Casimir bounds for a Heisenberg magnet in a field on an infinite decorated chain of three sites per cell

Site i has spin sᵢ and spin vector Sᵢ (ħ = 1). H is the sum of h over all shifts of the site numbers by multiples of 3. Enclose the ground-state energy per cell, e₀, for
  (a) h = −S₁·S₃ + 3S₁·S₄ + 2S₂·S₃ − S₃·S₅ − 6(S₁ᶻ + S₂ᶻ + S₃ᶻ), with spin 1 on site 1; 3/2 on site 2; 2 on site 3
  (b) h = S₁·S₃ + S₁·S₄ + S₂·S₃ + S₃·S₅ − 7(S₁ᶻ + S₂ᶻ + S₃ᶻ), with spin 2 on sites 1 and 2; 3/2 on site 3

Bounds are rounded outwards (lower ones down, upper ones up). Percentages come from the rounded numbers as printed.

(a) Giving each term its own lowest eigenvalue, e₀ ≥ −47. Larger blocks can do better, and the addition of angular momenta solves some of them. Translates of a term count as the same term.

Two groups of sites whose spins add up to p and q have, at total spin S, a scalar product of at least [S(S+1) − p(p+1) − q(q+1)]/2. When a block's field μ equals one of its allowed values of S, S(S+1)/2 − μS is least there. Allowing single bonds to take shares of the field, write h as the sum of the left sides in
  −S₁·S₃ ≥ −2
  −S₃·S₅ ≥ −3
  3[S₄·S₁ − (S₁ + S₄)ᶻ] ≥ 3[(2 − 2·2)/2 − 1] = −6
  S₂·S₃ − (5/2)(S₂ + S₃)ᶻ ≥ (35/4 − 15/4 − 6)/2 − 25/4 = −27/4
  S₂·S₃ − (7/2)(S₂ + S₃)ᶻ ≥ (63/4 − 15/4 − 6)/2 − 49/4 = −37/4
The shared terms add up: −3·2 = −6 for S₁ᶻ; 1 + 1 = 2 for S₂·S₃; −1·(5/2) − 1·(7/2) = −6 for S₂ᶻ, S₃ᶻ. So e₀ ≥ −27. Allowing stars (a site with some of its neighbours) gains nothing.

For an upper bound, take the state, repeated every six sites, with
  S₇ and S₄ coupled to spin 1 up, with scalar product −1 and ⟨S₄ᶻ⟩ = ⟨S₇ᶻ⟩ = 1/2
  S₂ᶻ = S₅ᶻ = 3/2, S₃ᶻ = S₆ᶻ = 2
The moments follow from a rule: if spins p and q are coupled to total spin S with Sᶻ = S, the first has the mean z component [S(S+1) + p(p+1) − q(q+1)]/(2S + 2). A bond between separate factors of the state gives ⟨Sᵢᶻ⟩⟨Sⱼᶻ⟩. Two cells give e₀ ≤ [−(1/2)·2 + 3·(1/2)·(1/2) + 2·(3/2)·2 − 2·(3/2) − (1/2)·2 + 3·(−1) + 2·(3/2)·2 − 2·(3/2) − 6·8]/2 = −185/8 = −23.125.

Hence −27 ≤ e₀ ≤ −23.125, a gap of 17% of the trial energy's depth below the spectrum's mean (at 0).

(b) Term by term, e₀ ≥ −58.

Allowing single bonds to take shares of the field, write h as the sum of the left sides in
  (3/2)(−S₂ᶻ) ≥ −3
  (1/4)[S₄·S₁ − 2(S₁ + S₄)ᶻ] ≥ (1/4)[(6 − 2·6)/2 − 4] = −7/4
  (3/4)[S₄·S₁ − 3(S₁ + S₄)ᶻ] ≥ (3/4)[(12 − 2·6)/2 − 9] = −27/4
  S₁·S₃ − (3/2)(S₁ + S₃)ᶻ ≥ (15/4 − 6 − 15/4)/2 − 9/4 = −21/4
  (1/2)[S₅·S₃ − (5/2)(S₃ + S₅)ᶻ] ≥ (1/2)[(35/4 − 6 − 15/4)/2 − 25/4] = −27/8
  (1/2)[S₅·S₃ − (7/2)(S₃ + S₅)ᶻ] ≥ (1/2)[(63/4 − 6 − 15/4)/2 − 49/4] = −37/8
  S₂·S₃ − (5/2)(S₂ + S₃)ᶻ ≥ (35/4 − 6 − 15/4)/2 − 25/4 = −27/4
Here −3/2 − (1/2)·(5/2) − (1/2)·(7/2) − 1·(5/2) = −7 for S₂ᶻ; 1/4 + 3/4 = 1 for S₁·S₄; −(1/4)·4 − (3/4)·6 − 1·(3/2) = −7 for S₁ᶻ; −1·(3/2) − (1/2)·(5/2) − (1/2)·(7/2) − 1·(5/2) = −7 for S₃ᶻ; 1/2 + 1/2 = 1 for S₃·S₅. So e₀ ≥ −63/2 = −31.5.

Allowing stars, write h as the sum of the left sides in
  (5/8)[S₄·S₁ − 2(S₁ + S₄)ᶻ] ≥ (5/8)[(6 − 2·6)/2 − 4] = −35/8
  (3/8)[S₄·S₁ − 3(S₁ + S₄)ᶻ] ≥ (3/8)[(12 − 2·6)/2 − 9] = −27/8
  (1/4)[S₁·S₃ − (3/2)(S₁ + S₃)ᶻ] ≥ (1/4)[(15/4 − 6 − 15/4)/2 − 9/4] = −21/16
  (3/4)[S₁·S₃ − (5/2)(S₁ + S₃)ᶻ] ≥ (3/4)[(35/4 − 6 − 15/4)/2 − 25/4] = −81/16
  (1/2)[S₅·S₃ − (5/2)(S₃ + S₅)ᶻ] ≥ −27/8
  (1/2)[S₂·S₃ − (5/2)(S₂ + S₃)ᶻ] ≥ −27/8
  (1/2)[S₃·(S₂ + S₅) − (9/2)(S₂ + S₃ + S₅)ᶻ] ≥ (1/2)[(99/4 − 15/4 − 20)/2 − 81/4] = −79/8
Here 5/8 + 3/8 = 1 for S₁·S₄; −(5/8)·4 − (3/8)·6 − (1/4)·(3/2) − (3/4)·(5/2) = −7 for S₁ᶻ; 1/4 + 3/4 = 1 for S₁·S₃; −(1/4)·(3/2) − (3/4)·(5/2) − (1/2)·(5/2) − (1/2)·(5/2) − (1/2)·(9/2) = −7 for S₃ᶻ; 1/2 + 1/2 = 1 for S₃·S₅, S₂·S₃; −(1/2)·(5/2) − (1/2)·(5/2) − (1/2)·9 = −7 for S₂ᶻ. So e₀ ≥ −123/4 = −30.75.

For an upper bound, take the state, repeated every six sites, with
  S₆ + S₇ (spin 7/2) and S₄ coupled to spin 9/2 up, with scalar product 3/2 and ⟨S₄ᶻ⟩ = 15/11, ⟨S₆ᶻ⟩ = 207/154, ⟨S₇ᶻ⟩ = 138/77
  S₂ᶻ = S₅ᶻ = 2, S₃ᶻ = 3/2
In a group of sites at its largest spin p, Sᵢ acts as sᵢ/p times the group's spin, and an inner bond gives sᵢsⱼ. Two cells give e₀ ≤ [(138/77)·(3/2) + (138/77)·(15/11) + 2·(3/2) + (3/2)·2 + 9/14 + 6/7 + 2·(207/154) + (207/154)·2 − 7·10]/2 ≤ −25.9955.

Hence −30.75 ≤ e₀ ≤ −25.9955, a gap of 18% of the trial energy's depth below the spectrum's mean (at 0).